Bounding an observable with 2-RDM conditions: 5 electrons in 5 orbitals of the radical C=C(C)[CH]C

The radical C₅H₉ (SMILES C=C(C)[CH]C, with its heavy atoms numbered from the left). Bond lengths in Å: C1–C2 1.37; C2–C4 1.39; C4–H11 1.08. We keep 5 electrons in 5 atom-centred combinations of ROHF/6-31G orbitals of the doublet, and freeze the other 34. They are 1 = sp(C4→H11), 2 = s(H11), 3 = p(C1), 4 = p(C2), 5 = p(C4).

H = Σ h_pq E_pq + ½ Σ (pq|rs)(E_pq E_rs − δ_qr E_ps), where E_pq = a_p†a_q + b_p†b_q, and a and b annihilate up and down electrons. Our bounds are for this finite model, defined by these rounded integrals, with h_pq = h_qp, (pq|rs) = (qp|rs) = (rs|pq) and all others zero. All energies are in millihartree.
h11 = −2015, h22 = −1630, h33 = −1271, h44 = −1493, h55 = −1762, h12 = −440, h34 = −140, h35 = −8, h45 = −125
(11|11) = 820, (11|22) = 501, (11|33) = 208, (11|44) = 313, (11|55) = 592, (22|22) = 817, (22|33) = 190, (22|44) = 228, (22|55) = 370, (33|33) = 571, (33|44) = 324, (33|55) = 202, (44|44) = 644, (44|55) = 317, (55|55) = 567
(12|12) = 14, (14|14) = 1, (15|15) = 66, (25|25) = 5, (34|34) = 6, (35|35) = 1, (45|45) = 4
(11|12) = −1, (11|34) = −5, (11|35) = 9, (11|45) = −12, (22|12) = 21, (22|34) = −1, (22|35) = 4, (22|45) = −4, (33|12) = 1, (33|34) = −8, (33|35) = 9, (33|45) = −4, (44|12) = −6, (44|34) = −14, (44|35) = 5, (44|45) = −9, (55|12) = −11, (55|34) = −5, (55|35) = 7, (55|45) = −5
(12|34) = 1, (12|45) = 1, (13|15) = 2, (14|15) = −5, (15|25) = 4, (34|35) = −1, (34|45) = 1

We want two-sided bounds on A = E54, the bond order between p(C2) and p(C4), in the lowest doublet. Which conditions matter for it? The variational 2-RDM (two-electron reduced density matrix) lower bound, or bootstrap, is a semidefinite program. Its unknowns are the one- and two-body moments (expectation values), and it minimizes ⟨H⟩ under conditions that the true state meets. The moments that it finds, the minimizer, need not be those of any state. They can be taken real, and averaged over spin rotations and the changes of orbitals' signs that leave H unchanged. For an open shell, averaging over rotations makes the program smaller but the bound weaker. We start with the sum rules ⟨N⟩ = 5, ⟨E_pq N⟩ = 5⟨E_pq⟩ and ⟨S²⟩ = ¾, and with ⟨O†O⟩ ≥ 0 for every O that removes two electrons (the P condition), adds two (Q) or moves one (G). To bound A, we minimize ⟨A⟩ or ⟨−A⟩ instead, with the ceiling ⟨H⟩ ≤ −5988.90, which is just above the energy of the trial state. At each step we try further conditions, going on to larger ones, up to a limit, if none gains much. We shortlist them by their results, and from that list keep the cheapest that narrows the range at least half as much as the best. Tables also give the gain in the energy bound.

For orbital 1, say, α1 = a1†a1, β1 = b1†b1, α1′ = 1 − α1, n1 = E11, m1 = 2 − n1, q1 = n1 − 1, S1 is its spin, and s1 projects on single occupation. A configuration lists the number of electrons in each orbital. We compare with a trial state, here the lowest doublet eigenvector, at −5988.909. Its main configurations, with their weights rounded down, are 11111 35.3%, 20111 15.6%, 02111 9.6%, 11201 6.7%, 11021 4.9%, 11102 4.5%. Numbers are computed in floating point unless they are called proved. Proved bounds are rounded outwards. Unproved energies and gains can be off by 1 in their last digit, as we round them so that they add up. Working uses the printed numbers, an expectation value given without working uses the unrounded moments, and a 0 may be a small number rounded.

The trial state has ⟨A⟩ = 0.5929. Adding λA to H, made Hermitian, would change its energy by λ⟨A⟩ − ½χλ² to second order, with χ = 2.36 per hartree. So actual states with a small extra energy g can shift ⟨A⟩ by about √(2χg). P, Q and G bound the energy by −5993.886, which is g = 4.986 below the ceiling, and that suggests a range of ±0.1534. Diagonalizing H + λA for all λ shows that actual doublet states within that g shift it by −0.1589 and +0.1442 at most.

Step 1. The range is 0.4374 to 0.7314, a width of 0.2940. We always look at the end that is further from the trial state's value. Here that is the lower end, the minimizer of ⟨A⟩. We show a few of the moments, rounded, in units of 10⁻⁴. We mostly pick ones that differ a lot from the trial state's, or that A or a test below depends on.
moment | meaning | trial state | minimizer
q2q4 | excess electrons in s(H11) times excess electrons in p(C2) | 14 | 102
S1·S2 | spin correlation of sp(C4→H11) and s(H11) | −4342 | −4383
S1·S5 | spin correlation of sp(C4→H11) and p(C4) | 226 | 466
S3·S4 | spin correlation of p(C1) and p(C2) | −3363 | −4264
S4·S5 | spin correlation of p(C2) and p(C4) | −2675 | −1875
E43 | an electron from p(C1) to p(C2) | 7025 | 8001
E54 | an electron from p(C2) to p(C4) | 5929 | 4374
Against the trial state, the minimizer changes the terms of H that move no electrons by −15.99. Among the others, it saves most on moving an electron from p(C1) to p(C2) (−31.63).

In the first two steps we search separately for broken equations ⟨[H, E_pq]⟩ = 0, and may reserve a numbered test for one of them, even if other kinds of test promise more. To find the other numbered tests, we scan thousands of simple inequalities at the minimizer, and pick a few that it breaks, favouring short ones with a large estimated gain.

(1) An eigenstate's energy doesn't change to first order when p(C1) is rotated into p(C4), so ⟨[H, E53]⟩ = 0. We write out the commutator's largest terms, with the moments as plain numbers, and add the others last.
⟨[H, E53]⟩ = ⟨−150 E43 + 168 E54 + 363 E53n5 + 367 E53m3 − 9 s3 + 7 s5 + 384 E53q1 + …⟩ = −150(0.8001) + 168(0.4374) + 363(0.1032) + 367(−0.0407) − 9(0.7267) + 7(0.8786) + 384(−0.0089) + 2.04 ≈ −25.77, which is impossible.

Erdahl's T1 condition is ⟨O†O + OO†⟩ ≥ 0 for any sum O of products of three annihilators. The three-body terms cancel.
(2) This tests the spins and occupations of sp(C4→H11), s(H11) and p(C4) with the T1 operators u = a1a2b5 and v = a1b2a5, writing (u,v) for ⟨u†v + vu†⟩.
(u,u) = ⟨α1α2β5 + α1′α2′β5′⟩ = ⟨1 − α1 − α2 − β5 + α1α2 + α1β5 + α2β5⟩ = 10000 − 5518 − 4482 − 4936 + 1 + 2528 + 2413 = 6
(v,v) = ⟨α1β2α5 + α1′β2′α5′⟩ = ⟨1 − α1 − β2 − α5 + α1β2 + α1α5 + β2α5⟩ = 10000 − 5518 − 4482 − 4936 + 2923 + 2839 + 2413 = 3239
(u,v) = ⟨−a2†b5†b2a5⟩ = −325
For O = 10u + v, (O,O) = 100(6) + 3239 + 20(−325) = −2661, which is impossible. The trial state gives 878.

(3) X = α1 + α2 − α4 takes integer values, so X(X − 1) ≥ 0.
⟨½X(X − 1)⟩ = ⟨α4 + α1α2 − α1α4 − α2α4⟩ = 4793 + 1 − 2595 − 2208 = −9, which is impossible. The trial state gives 8.2.

T2 is like T1, but for products of a creator followed by two annihilators. Braces limit O to some orbitals. Three sets in braces give the orbitals for each of O's three factors. Doublet or quartet limits O to that spin. We can ask that a few orbitals have a positive reduced density matrix, with only the electron numbers and spins that the other orbitals can complete. Its higher moments are new unknowns, shared with any other condition on those orbitals. The Brillouin conditions are ⟨[H, E_pq]⟩ = 0, which holds in any eigenstate.
A condition's cost is its number of Lagrange multipliers: one for an equation or inequality, and r(r + 1)/2 for each spin block with r rows, which makes 1000 for P, Q and G.
To search for good orbitals for a type of condition, we estimate the gains of many choices for the end that we look at, solve with up to three of the most promising, and list the best for that end. Other candidates may just take the orbitals of a numbered test. In all we solve with 17 conditions, and list 10.
condition | cost | energy gain | least ⟨A⟩ | greatest ⟨A⟩ | width
(1) alone | 1 | 0.000 | 0.5019 | 0.6712 | 0.1693
(3) alone | 1 | 0.112 | 0.4389 | 0.7304 | 0.2915
(2) with any coefficients | 3 | 0.490 | 0.4499 | 0.7274 | 0.2775
T1 on {1}{2}{5} | 4 | 1.144 | 0.4662 | 0.7226 | 0.2564
Brillouin conditions | 10 | 0.000 | 0.5028 | 0.6699 | 0.1671
quartet T2 on {1,2,5} | 45 | 0.589 | 0.4528 | 0.7268 | 0.2740
density matrix of {1,2,5} | 103 | 2.216 | 0.4830 | 0.7023 | 0.2193
density matrix of {1,2,4} | 103 | 0.452 | 0.4414 | 0.7247 | 0.2833
quartet T2 on {1,2,5}†{1,4,5}{2,4,5} | 171 | 0.607 | 0.4533 | 0.7264 | 0.2731
T1 on {1,2,3,5} | 220 | 2.301 | 0.4828 | 0.7009 | 0.2181
The Brillouin conditions close 0% of the energy gap, but 43% of the range. We keep (1) alone.

Step 2. We look at the lower end, the minimizer of ⟨A⟩.
moment | meaning | trial state | minimizer
S1·S2 | spin correlation of sp(C4→H11) and s(H11) | −4342 | −4393
S1·S5 | spin correlation of sp(C4→H11) and p(C4) | 226 | 451
S4·S5 | spin correlation of p(C2) and p(C4) | −2675 | −1846
E43 | an electron from p(C1) to p(C2) | 7025 | 7534
E54 | an electron from p(C2) to p(C4) | 5929 | 5019

(4) This tests the spins and occupations of sp(C4→H11), s(H11) and p(C4) with the T1 operators u = a1a2b5, v = b1a2a5 and w = a1b1a4.
(u,u) = ⟨α1α2β5 + α1′α2′β5′⟩ = ⟨1 − α1 − α2 − β5 + α1α2 + α1β5 + α2β5⟩ = 0
(v,v) = ⟨β1α2α5 + β1′α2′α5′⟩ = ⟨1 − β1 − α2 − α5 + β1α2 + β1α5 + α2α5⟩ = 2629
(w,w) = ⟨α1β1α4 + α1′β1′α4′⟩ = ⟨1 − α1 − β1 − α4 + α1β1 + α1α4 + β1α4⟩ = 2008
(u,v) = ⟨−a1†b5†b1a5⟩ = 301
(u,w) = ⟨−a2†b5†b1a4⟩ = −74
(v,w) = ⟨−a2†a5†a4a1⟩ = −1268
For O = 20u − 3v − w, (O,O) = 400(0) + 9(2629) + 2008 − 120(301) − 40(−74) + 6(−1268) = −15099, which is impossible. The trial state gives 5811.

(5) X = α1 + α2 + β4 − β1 − β2 takes integer values, so X(X − 1) ≥ 0.
⟨½X(X − 1)⟩ = ⟨β1 + β2 − α1β1 + α1α2 − β1α2 − α1β2 + β1β2 + α1β4 − β1β4 − α2β2 + α2β4 − β2β4⟩ = 5520 + 4478 − 2589 + 1 − 2929 − 2929 + 1 + 2643 − 2595 − 1546 + 2126 − 2193 = −12, which is impossible. The trial state gives 24.8.

T2′ extends T2 by letting each of its two squares add its own single annihilators, on any of the same orbitals, to O. The stability condition is ⟨[O†, [H, O]]⟩ ≥ 0 for every combination O of the E_pq, which keeps N and S and so can't lower the energy.
We solve with 14 conditions, and list 8.
condition | cost | energy gain | least ⟨A⟩ | greatest ⟨A⟩ | width
(5) alone | 1 | 0.079 | 0.5033 | 0.6710 | 0.1677
Brillouin conditions | 10 | 0.000 | 0.5028 | 0.6699 | 0.1671
T1 on {1}{1,2}{4,5} | 24 | 1.509 | 0.5204 | 0.6655 | 0.1451
T2 on {1,2} | 39 | 0.000 | 0.5019 | 0.6712 | 0.1693
T2′ on {1,2} | 81 | 0.000 | 0.5019 | 0.6712 | 0.1693
density matrix of {1,2,5} | 103 | 2.217 | 0.5305 | 0.6570 | 0.1265
density matrices of {1,2,4}, {1,2,5} and {3,4,5} | 309 | 4.213 | 0.5607 | 0.6287 | 0.0680
stability condition | 325 | 0.000 | 0.5019 | 0.6712 | 0.1693
The Brillouin conditions close 0% of the energy gap, and 1% of the range. We keep the density matrices of {1,2,4}, {1,2,5} and {3,4,5}.

Step 3. We look at the upper end, the minimizer of ⟨−A⟩.
moment | meaning | trial state | minimizer
q2q5 | excess electrons in s(H11) times excess electrons in p(C4) | 140 | 203
S3·S4 | spin correlation of p(C1) and p(C2) | −3363 | −2992
S4·S5 | spin correlation of p(C2) and p(C4) | −2675 | −2945
E54 | an electron from p(C2) to p(C4) | 5929 | 6287
E13E51 | electrons from p(C1) to sp(C4→H11) and from sp(C4→H11) to p(C4) | 15 | −195

(6) This tests the amplitude for moving an electron from p(C1) to p(C4) with the T2 operators u = a3†a1a2, v = a5†a1a2 and w = b5†b1a2.
(u,u) = ⟨α1α2α3′ + α1′α2′α3⟩ = ⟨α3 + α1α2 − α1α3 − α2α3⟩ = 5137 + 6 − 2879 − 2261 = 3
(v,v) = ⟨α1α2α5′ + α1′α2′α5⟩ = ⟨α5 + α1α2 − α1α5 − α2α5⟩ = 5023 + 6 − 2795 − 2220 = 14
(w,w) = ⟨β1α2β5′ + β1′α2′β5⟩ = ⟨β5 + β1α2 − β1β5 − α2β5⟩ = 5023 + 2900 − 2795 − 2397 = 2731
(u,v) = ⟨a5†a3 − a5†a3α1 − a5†a3α2⟩ = 76 − 54 − 29 = −7
(u,w) = ⟨a1†b5†b1a3⟩ = −44
(v,w) = ⟨a1†b5†b1a5⟩ = −164
For O = 14u + 13v + w, (O,O) = 196(3) + 169(14) + 2731 + 364(−7) + 28(−44) + 26(−164) = −2359, which is impossible. The trial state gives 2377.

A triangle inequality says that the probabilities of an occupation pattern on three spin orbitals and of its opposite have a nonnegative sum.
We solve with 16 conditions, and list 10. From a long list like this one we also drop some at random, but never the best of all for that end.
condition | cost | energy gain | least ⟨A⟩ | greatest ⟨A⟩ | width
(6) alone | 1 | 0.000 | 0.5607 | 0.6284 | 0.0677
Brillouin conditions | 10 | 0.000 | 0.5611 | 0.6281 | 0.0670
T2 on {3,5}†{1}{2} | 13 | 0.002 | 0.5616 | 0.6281 | 0.0665
T2′ on {3,5}†{1}{1,2} | 108 | 0.002 | 0.5616 | 0.6281 | 0.0665
T1 on {1,3,4,5} | 220 | 0.203 | 0.5632 | 0.6247 | 0.0615
all triangle inequalities | 240 | 0.000 | 0.5607 | 0.6287 | 0.0680
doublet T1 on {1,3,5}{1,3,5}{2,3,4,5} | 351 | 0.107 | 0.5626 | 0.6246 | 0.0620
density matrices of {1,2,3}, {1,3,4}, {1,3,5} and {2,3,5} | 412 | 0.183 | 0.5638 | 0.6222 | 0.0584
quartet T2 on {1,3,4,5}†{1,3,4,5}{2,3,4,5} | 820 | 0.057 | 0.5621 | 0.6267 | 0.0646
all of T1 | 875 | 0.457 | 0.5719 | 0.6137 | 0.0418
We keep all of T1.

For comparison, we add whole conditions to P, Q and G in place of ours.
condition | cost | energy gap | width | width with the Brillouin conditions too
all of T1 | 875 | 0.466 | 0.0925 | 0.0494
all of T2′ | 10455 | 0.048 | 0.0329 | 0.0177

For the member of the multiplet with Sz = S, which S₊ annihilates, instead of the average over rotations, P, Q and G alone would cost 2795 and leave an energy gap of 1.477.

For the conditions that we kept, the Lagrange multipliers write A and −A as constants plus terms with nonnegative expectation values (sum-of-squares certificates, too long to print). Rounding them and the trial state, checking in exact arithmetic and rounding the result outwards proves 0.5719 ≤ ⟨A⟩ ≤ 0.6138.